A spin-1 Coulomb problem with Rashba coupling, in a Zeeman field

In effective atomic units, H = ½p² + 2(S_xp_y − S_yp_x) − S_z − 1/r, with spin-1 matrices S. Enclose E, the second level with J_z = L_z + S_z = 1, in the 2D continuum.

Bounds are rounded outwards (lower ones down, upper ones up), and each ε up to which W ≥ 0 is proved is rounded down. Gaps and percentages come from the printed numbers.

Without the attraction, H₀ has the lowest band ½p² − √((2p_y)² + (2p_x)² + 1²). At its minimum the spin makes an angle with the field whose cosine is 0.25, and the energy is E₀ = −2²/2 − 1²/8 = −2.125.

Giving 0.125p² to the attraction puts its second level in this sector, n = 3/2, at −(2/9)/0.25. Then the band of H₀ − 0.125p² starts at −2²/1.5 − 0.75·1²/8 = −265/96. Together, E ≥ −3.6494.

To prove E ≥ ε, show that H − ε has at most one negative eigenvalue. For a share t of the kinetic energy, write H − ε = [t(p² + λ²)/2 − 1/r] + W. The bracket is diagonal in the Sturmians, which are Coulomb functions with the common exponent λ and ⟨1/r⟩ = 1. Its entries are tλn − 1, with n = radial nodes + |m| + ½, so only the first few are negative. If W ≥ 0, then W ≥ WP(PWP)⁻¹PW for any projector P (Aronszajn), and with P on a few Sturmians that leaves a finite matrix.

Now P takes all Sturmians with n ≤ N. The upper bound is Rayleigh–Ritz's in the same shells, with its own λ, and both are checked in interval arithmetic.
N | functions | λ | t | lower | upper | gap/binding | seconds, given λ
3/2 | 3 | 2.3 | 0.21 | −3.19 | −1.2 | 4.9 | 0.009
5/2 | 6 | 2 | 0.19 | −2.96 | −1.78 | 2.9 | 0.009
9/2 | 12 | 2 | 0.133 | −2.69 | −2.36 | 0.81 | 0.01
13/2 | 18 | 2 | 0.11 | −2.590 | −2.489 | 0.25 | 0.009
19/2 | 27 | 2 | 0.1 | −2.5425 | −2.5280 | 0.035 | 0.01
27/2 | 39 | 2 | 0.099 | −2.53441 | −2.53368 | 0.0018 | 0.01
39/2 | 57 | 2 | 0.099 | −2.5340211 | −2.5340148 | 1.5e-5 | 0.01
55/2 | 81 | 2 | 0.099 | −2.5340180146 | −2.5340180061 | 2.1e-8 | 0.01
The binding energy obeys 0.4090180061 ≤ E₀ − E ≤ 0.4090180146, and relative gaps use its lower end. The earlier lower bound falls short of the best upper one by 273% (shared kinetic energy).

At N = 39/2 and λ = 2, a small t leaves more Sturmians with tλn < 1, and a large t makes W ≥ 0 fail sooner:
t | 1/(tλ) | W ≥ 0 is proved up to ε = | lower
0.01 | 50.0 | −2.1640 | none found
0.02 | 25.0 | −2.2034 | none found
0.05 | 10.0 | −2.3241 | −2.534042
0.099 | 5.05 | −2.5304 | −2.5340211
0.19 | 2.63 | −2.9504 | −2.951

The best Ritz function's moments (uncertified) are ⟨1/r⟩ ≈ 0.718, ⟨r⟩ ≈ 1.86, ⟨S_xp_y − S_yp_x⟩ ≈ −1.85 and ⟨S_z⟩ ≈ 0.330. The weights of abs(m) = 0, 1 and 2 are 0.44871, 0.43215 and 0.11914.

Other levels, bounded the same way:
sector | level | lower | upper | level − E ≥ | ≤
J_z = 0 | 1 | −5.08654 | −5.08653 | −2.55253 | −2.55251
J_z = 2 | 1 | −2.96503 | −2.96502 | −0.43102 | −0.43100
J_z = −1 | 1 | −3.91709 | −3.91708 | −1.38308 | −1.38306
J_z = 1 | 1 | −4.81102 | −4.81101 | −2.27701 | −2.27699

Varying the Zeeman field:
Zeeman field | E₀ | binding at least | at most
0 | −2 | 0.35590 | 0.35591
0.5 | −65/32 | 0.37600 | 0.37603
1 | −2.125 | 0.40901 | 0.40902
2 | −2.5 | 0.50802 | 0.50803
4 | −4 | 0.56111 | 0.56112